A one-dimensional mixture of two Bose gases and one Fermi gas with contact repulsion

Spinless particles fill an infinite line, with ħ = 1, total density 1 and pair potentials λc δ(x − x′). We bound the ground-state energy per particle, E, at λ = 0.05, 0.1, 1 and 10.

Species | Density | Mass | c with A | c with B | c with C
A (boson) | 0.6 | 1 | 3 | 2 | 0
B (boson) | 0.1 | 2 | 2 | 3 | 1
C (fermion) | 0.3 | 1 | 0 | 1 | –

Bounds on E and e(γ) are rounded outwards (lower ones down, upper ones up). Gaps come from the printed numbers.

A Lieb–Liniger gas of density n, inverse mass μ and coupling g has the energy density μn³e(γ)/2, with γ = g/(μn). Here e rises from γ at weak coupling to π²/3, and is enclosed from its integral equation, at the unrounded γ. The lowest state of any symmetry is bosonic, so this is a lower bound for any set of species that share μ and g. Split H into such pieces, where the μ's of those that hold a species add to at most its 1/mass, and the g's of those that hold a pair to at most its λc. The pieces' energies add to a lower bound. Like fermions never meet, so their coupling counts as ∞.

λ | Piece | n | μ | g | γ | e(γ) ≥ | Energy
0.05 | AB | 0.7 | 0.486 | 0.1 | 0.294 | 0.231872 | 0.0193263
0.05 | BC | 0.4 | 0.0136 | 0.05 | 9.19 | 2.25013 | 0.0009793
0.05 | A | 0.6 | 0.514 | 0.05 | 0.162 | 0.136120 | 0.0075563
0.05 | C | 0.3 | 0.9864 | ∞ | ∞ | 3.28986 | 0.0438091
So E ≥ 0.07167.
0.1 | AB | 0.7 | 0.48 | 0.2 | 0.595 | 0.4230 | 0.03482
0.1 | BC | 0.4 | 0.02 | 0.1 | 12.5 | 2.461 | 0.00158
0.1 | A | 0.6 | 0.52 | 0.1 | 0.321 | 0.2501 | 0.01405
0.1 | C | 0.3 | 0.98 | ∞ | ∞ | 3.289 | 0.04351
So E ≥ 0.0939.
1 | AB | 0.7 | 0.5 | 1.85 | 5.29 | 1.814 | 0.1556
1 | A | 0.6 | 0.5 | 1.15 | 3.83 | 1.549 | 0.0836
1 | C | 0.3 | 1 | ∞ | ∞ | 3.289 | 0.0444
So E ≥ 0.283. Unused coupling: AB 0.15, BB 1.15, BC 1.
10 | AB | 0.7 | 0.5 | 17.6 | 50.3 | 3.0434 | 0.2610
10 | A | 0.6 | 0.5 | 12.4 | 41.3 | 2.9939 | 0.1617
10 | C | 0.3 | 1 | ∞ | ∞ | 3.2898 | 0.0444
So E ≥ 0.467. Unused coupling: AB 2.4, BB 12.4, BC 10.

From above, a group of species shares one Lieb–Liniger wavefunction, with μ averaged over its particles and g over its pairs. Groups that overlap are independent, and add the mean field λc n n′ for each two of their species. Separate domains divide the line; n is then the density inside one, and its energy is weighted by its share.

λ | Group | Domain (share) | n | μ | g | γ | e(γ) ≤ | Energy
0.05 | AB | 1 (1) | 0.7 | 13/14 | 27/196 | 0.212 | 0.17344 | 0.027620
0.05 | C | 1 (1) | 0.3 | 1 | ∞ | ∞ | 3.2899 | 0.044414
Mean field adds 0.001500, so E ≤ 0.07354.
0.1 | AB | 1 (1) | 0.7 | 13/14 | 27/98 | 0.424 | 0.3183 | 0.05069
0.1 | C | 1 (1) | 0.3 | 1 | ∞ | ∞ | 3.290 | 0.04442
Mean field adds 0.00300, so E ≤ 0.0982.
1 | A | 1 (0.88) | 15/22 | 1 | 3 | 4.40 | 1.664 | 0.2321
1 | C | 1 (0.88) | 15/44 | 1 | ∞ | ∞ | 3.290 | 0.0574
1 | B | 2 (0.12) | 5/6 | 0.5 | 3 | 7.20 | 2.065 | 0.0359
So E ≤ 0.326.
10 | A | 1 (0.89) | 60/89 | 1 | 30 | 44.5 | 3.0137 | 0.41091
10 | C | 1 (0.89) | 30/89 | 1 | ∞ | ∞ | 3.2899 | 0.05607
10 | B | 2 (0.11) | 10/11 | 0.5 | 30 | 66.0 | 3.0995 | 0.06404
So E ≤ 0.532.

Method | λ = 0.05 | λ = 0.1 | λ = 1 | λ = 10
E ≥, pieces of one species (0.03 s per λ) | 0.06645 | 0.0844 | 0.236 | 0.373
E ≥, pieces of up to two species (0.04 s) | 0.07167 | 0.0939 | 0.283 | 0.467
E ≥, pieces of up to three species (0.04 s) | 0.07167 | 0.0939 | 0.283 | 0.467
E ≤, all independent | 0.07396 | 0.0995 | 0.387 | 1.874
E ≤, one group | 1.56269 | 1.5627 | 1.563 | 1.563
E ≤, all apart | 0.19755 | 0.2754 | 0.842 | 1.421
E ≤, best grouping | 0.07354 | 0.0982 | 0.326 | 0.532
best gap/upper bound | 2.5% | 4.4% | 13% | 12%